Three-spin clusters in a Heisenberg magnet on the complete bipartite graph of 2 + 3 sites

Site i has spin sᵢ and spin vector Sᵢ (ħ = 1). Enclose the lowest eigenvalue E₀ of
  (a) H = 6S₁·S₃ + S₁·S₄ + 6S₁·S₅ + S₂·S₃ + S₂·S₄ + S₂·S₅, with all spins 1/2
  (b) H = 3S₁·S₃ + 3S₁·S₄ + 3S₁·S₅ + S₂·S₃ + S₂·S₄ + S₂·S₅, with all spins 1/2

Bounds are rounded outwards (lower ones down, upper ones up). Percentages come from the rounded numbers as printed.

(a) Giving each term its own lowest eigenvalue, E₀ ≥ −12. On the doublets of three spins ½, the swaps 2Sᵢ·Sⱼ + ½ act as reflections in mirrors 60° apart. So a cluster with couplings u, v, w has the levels −(u + v + w)/4 ± R/2, with R² = u² + v² + w² − uv − uw − vw, and a quartet at (u + v + w)/4. Split H into these parts:
  S₁·S₃ + S₂·S₃ has R² = 1 + 1 − 1 = 1, minimum −1
  S₁·S₄ + S₂·S₄ has R² = 1, minimum −1
  S₁·S₅ + S₂·S₅ has R² = 1, minimum −1
  5S₁·S₃ + 5S₁·S₅ has R² = 25 + 25 − 25 = 25, minimum −5
The shared terms add up: 1 + 5 = 6 for S₁·S₃, S₁·S₅. So E₀ ≥ −8.

For an upper bound, take 2a + 2b + 3c + 3d, where a = (1,3)(2,4), b = (1,5)(2,4), c = (1,3)(2,5), d = (1,5)(2,3) are products of singlets (↑↓ − ↓↑)/√2, with the free spin up. Between two of them, Sᵢ·Sⱼ is −3/4 or 3/4 times the overlap if their bonds link i to j in an odd or even number of steps, and otherwise 0. So
  ⟨a|H|a⟩ = (3/4)(−6 − 1) = −21/4
  ⟨a|b⟩ = 1/2, ⟨a|H|b⟩ = (3/8)(−6 − 6 − 1) = −39/8
  ⟨a|c⟩ = 1/2, ⟨a|H|c⟩ = (3/8)(−6 − 1 − 1) = −3
  ⟨a|d⟩ = 1/4, ⟨a|H|d⟩ = (3/16)(−6 − 1 − 6 − 1 − 1 − 1) = −3
  ⟨b|H|b⟩ = (3/4)(−6 − 1) = −21/4
  ⟨b|c⟩ = 1/4, ⟨b|H|c⟩ = (3/16)(−6 − 1 − 6 − 1 − 1 − 1) = −3
  ⟨b|d⟩ = 1/2, ⟨b|H|d⟩ = (3/8)(−6 − 1 − 1) = −3
  ⟨c|H|c⟩ = (3/4)(−6 − 1) = −21/4
  ⟨c|d⟩ = 1/2, ⟨c|H|d⟩ = (3/8)(−6 − 6 − 1 − 1) = −21/4
  ⟨d|H|d⟩ = (3/4)(−6 − 1) = −21/4
and ⟨H⟩ = [4·(−21/4) + 8·(−39/8) + 12·(−3) + 12·(−3) + 4·(−21/4) + 12·(−3) + 12·(−3) + 9·(−21/4) + 18·(−21/4) + 9·(−21/4)]/[4 + 8·(1/2) + 12·(1/2) + 12·(1/4) + 4 + 12·(1/4) + 12·(1/2) + 9 + 18·(1/2) + 9] = −138/19 ≤ −7.2631.

Hence −8 ≤ E₀ ≤ −7.2631, a gap of 10% of the trial energy's depth below the spectrum's mean (at 0). Numerically (uncertified) E₀ ≈ −7.3120, so the lower bound has 93% of the slack.

(b) Term by term, E₀ ≥ −9. Split H into these parts:
  S₁·S₃ + S₂·S₃ has R² = 1, minimum −1
  S₁·S₄ + S₂·S₄ has R² = 1, minimum −1
  S₁·S₅ + S₂·S₅ has R² = 1, minimum −1
  S₁·S₃ + S₁·S₄ has R² = 1, minimum −1
  S₁·S₃ + S₁·S₅ has R² = 1, minimum −1
  S₁·S₄ + S₁·S₅ has R² = 1, minimum −1
Here 1 + 1 + 1 = 3 for S₁·S₃, S₁·S₄, S₁·S₅. So E₀ ≥ −6.

For an upper bound, take the state with
  S₃ + S₄ + S₅ (spin 3/2) and S₁ + S₂ (spin 1) coupled to spin 1/2 up, with scalar product −5/2 and ⟨S₁ᶻ⟩ = ⟨S₂ᶻ⟩ = −1/6, ⟨S₃ᶻ⟩ = ⟨S₄ᶻ⟩ = ⟨S₅ᶻ⟩ = 5/18
In a group of sites at its largest spin p, Sᵢ acts as sᵢ/p times the group's spin, and an inner bond gives sᵢsⱼ. The moments follow from a rule: if spins p and q are coupled to total spin S with Sᶻ = S, the first has the mean z component [S(S+1) + p(p+1) − q(q+1)]/(2S + 2). This gives ⟨H⟩ = 3·(−5/12) + 3·(−5/12) + 3·(−5/12) − 5/12 − 5/12 − 5/12 = −5.

Hence −6 ≤ E₀ ≤ −5, a gap of 20% of the trial energy's depth below the spectrum's mean (at 0). Numerically E₀ ≈ −5.0000, so the lower bound has all of the slack.